Error bounds on the dipole moment μ_z of cyanogen chloride

Cyanogen chloride, ClCN, is linear, in the order Cl–C–N along z. It has Cl–C = 1.64 Å and C–N = 1.16 Å. Ĥ is the Coulomb Hamiltonian of 10 electrons (20 more are frozen) in 8 orbitals: 2π⁴ 9σ² 3π⁴ of Hartree–Fock (RHF) in cc-pVDZ, and the span of their 3 most occupied MP2 natural virtuals. Its rounded integrals define a finite-basis problem, not the continuum one. Energies are in mEh, with totals counted from E(RHF) = −551.789 Eh. The Fock levels are 2π −596 (61% on Cl), 9σ −585 (88% on N), 3π −465 (42% on N), 4π 305 (50% on C) and 10σ 890. Percentages are uncertified weights of orbitals on atoms and, below, of vectors in excitations i → a of the RHF determinant (only the largest are listed).

ψ is the lowest of 326 ¹A₁ states (in C₂v), and A is the dipole moment μ_z, Σqz over all charges q, about the centre of nuclear charge (in D). Operators are projected on these states. Enclose ⟨A⟩ in ψ from the means E, a and standard deviations σ, Δ of Ĥ, A in trial states φ: the normalized Møller–Plesset wavefunctions through a given order. A sharp floor under the second level may be used. Bounds are rounded outwards. Widths are taken from the printed bounds; other table entries, intermediate steps and diagnostics use unrounded values.

As an exception, ratios quoted in the text come from the printed numbers. Bounds on sin θ are rounded up, and the worst-case cos θ down.

The one-electron matrix of A has the rounded eigenvalues −9.51, −8.72 (×2), −6.37, −3.21 (×2), 4.7 (×2), and the frozen electrons add 22.16. Filling the unrounded ones from either end with 5 pairs gives A₋ = −51 ≤ A ≤ A₊ = 15.4. Shell by shell, RHF gives 22.163 (frozen electrons) + 4×0.867 (2π) − 2×8.908 (9σ) − 4×2.667 (3π) ≈ −2.85. The determinant's Δ² = 4×3.28² (3π → 4π) + 2×1.23² (9σ → 10σ) + … ≈ 6.79², and its σ² = 436² is 31% 3π² → 4π², 25% 9σ 3π → 4π 10σ and 18% 2π 3π → 4π². The second ¹A₁ level (87% 3π → 4π), rounded down, is β = 308. A verified Cholesky factorization of Ĥ − β plus a rank-one term proves that only ψ lies below it (this step needs the whole matrix, and is not timed below).

Write ψ = φ cos θ + χ sin θ, with χ ⊥ φ. Any admixture of levels above β adds to the spread of φ's energy, so (Temple, Eckart) tan θ ≤ σ/(β − E), which for order 1 is 154.9/(308 + 97.0): at worst, sin θ = 0.3573 and cos θ = 0.9339. If B ⪰ 0 has mean b in φ, Cauchy–Schwarz gives ⟨B⟩ ≥ ⟨ψ|B|φ⟩²/b ≥ (b cos θ − Δ sin θ)²/b for a positive bracket (Weinhold). Here a = −2.77 and Δ = 5.472. For B = A + 51 the bracket is 48.23×0.9339 − 5.472×0.3573 = 43.09, so ⟨A⟩ ≥ −51 + 43.09²/48.23 ≈ −13. For B = 15.4 − A the bracket is 18.17×0.9339 − 5.472×0.3573 = 15.01, so ⟨A⟩ ≤ 15.4 − 15.01²/18.17 ≈ 3.0.

The same steps for each trial state, with the milliseconds taken to find it, give:
φ | dimension | ms | E | σ | a | Δ | sin θ ≤ | lower | upper
RHF | 1 | <0.1 | 0.0 | 436 | −2.85 | 6.79 | 0.817 | −40.8 | 14.1
order 1 | 43 | <0.1 | −97.0 | 155 | −2.77 | 5.47 | 0.358 | −12.5 | 3.0
order 2 | 249 | 0.1 | −105.3 | 38.7 | −2.78 | 5.40 | 0.0932 | −4.2 | −1.6
order 3 | 326 | 0.2 | −106.1 | 17.2 | −2.78 | 5.37 | 0.0414 | −3.4 | −2.3
order 4 | 326 | 0.2 | −106.3 | 8.60 | −2.77 | 5.35 | 0.0208 | −3.02 | −2.54
order 6 | 326 | 0.3 | −106.3 | 2.78 | −2.77 | 5.35 | 0.00672 | −2.85 | −2.70
order 8 | 326 | 0.3 | −106.3 | 1.25 | −2.772 | 5.34 | 0.00302 | −2.805 | −2.739

The RHF value, −2.8534, is first excluded by order 6, and order 8 proves that correlation in this space raises ⟨A⟩ by 0.048 to 0.115 D. ⟨A⟩ is negative, as order 2 is the first to prove, so that the N end is the negative one. The width at order 8 is 81% of 0.0819, the distance from RHF's −2.8534 to the uncertified true −2.7715.

Diagonalization (uncertified) gives E₀ = −106.32 and ⟨A⟩ = −2.7715, and locates the slack. For some of the trial states, the table compares the bound on sin θ that an exact E₀ would allow with the true value, and then shows what the error χ is made of and how much it changes ⟨A⟩:
φ | E − E₀ | Eckart's √((E − E₀)/(β − E₀)) | true sin θ | χ | unsigned cosine of χ and (A − a)φ | linear term, sin 2θ ⟨χ, Aφ⟩ | ⟨A⟩ − a
order 1 | 9.3 | 0.16 | 0.075 | 53% doubles | 0.019 | −0.016 | −0.0011
order 2 | 1.0 | 0.050 | 0.031 | 72% doubles | 0.033 | 0.011 | 0.013
order 3 | 0.22 | 0.024 | 0.015 | 79% doubles | 0.036 | 0.0059 | 0.0064
order 4 | 0.054 | 0.012 | 0.0077 | 81% doubles | 0.033 | 0.0027 | 0.0028
order 6 | 0.0038 | 0.0031 | 0.0020 | 83% doubles | 0.086 | 0.0018 | 0.0018

At order 2, the bound on sin θ is 3.0 times the truth: it allows for an error only 414 above E₀, while the root-mean-square excitation is 1240. For order 2, (A − a)φ is 89% singles and χ mainly doubles, and taking the two as parallel overstates the linear term 30-fold.

With order 8's sin θ ≤ 0.00302, other observables are bounded too:
observable | range | RHF | a | Δ | lower | upper
number of promoted electrons, the total occupation of the orbitals that RHF leaves empty | [0, 6] | 0 | 0.1334 | 0.517 | 0.1302 | 0.1366
occupation of 4π, the number of electrons in that shell | [0, 4] | 0 | 0.1187 | 0.476 | 0.1158 | 0.1216

Varying Cl–C, with new orbitals, order 8 gives:
Cl–C | β − E | σ | sin θ ≤ | range | a | Δ | lower | upper
1.40 Å | 394 | 0.600 | 0.00153 | [−47.3, 15.6] | −3.350 | 5.87 | −3.368 | −3.331
1.64 Å | 414 | 1.25 | 0.00302 | [−51, 15.4] | −2.772 | 5.34 | −2.805 | −2.739
1.90 Å | 423 | 1.52 | 0.00360 | [−52.7, 16.5] | −2.556 | 5.14 | −2.594 | −2.518
2.20 Å | 354 | 1.80 | 0.00508 | [−59, 25.1] | −2.28 | 6.55 | −2.35 | −2.21
2.60 Å | 142 | 1.62 | 0.0115 | [−70.8, 24.3] | −1.97 | 6.68 | −2.14 | −1.81

So ⟨A⟩ rises at each step from 1.40 Å to 2.60 Å.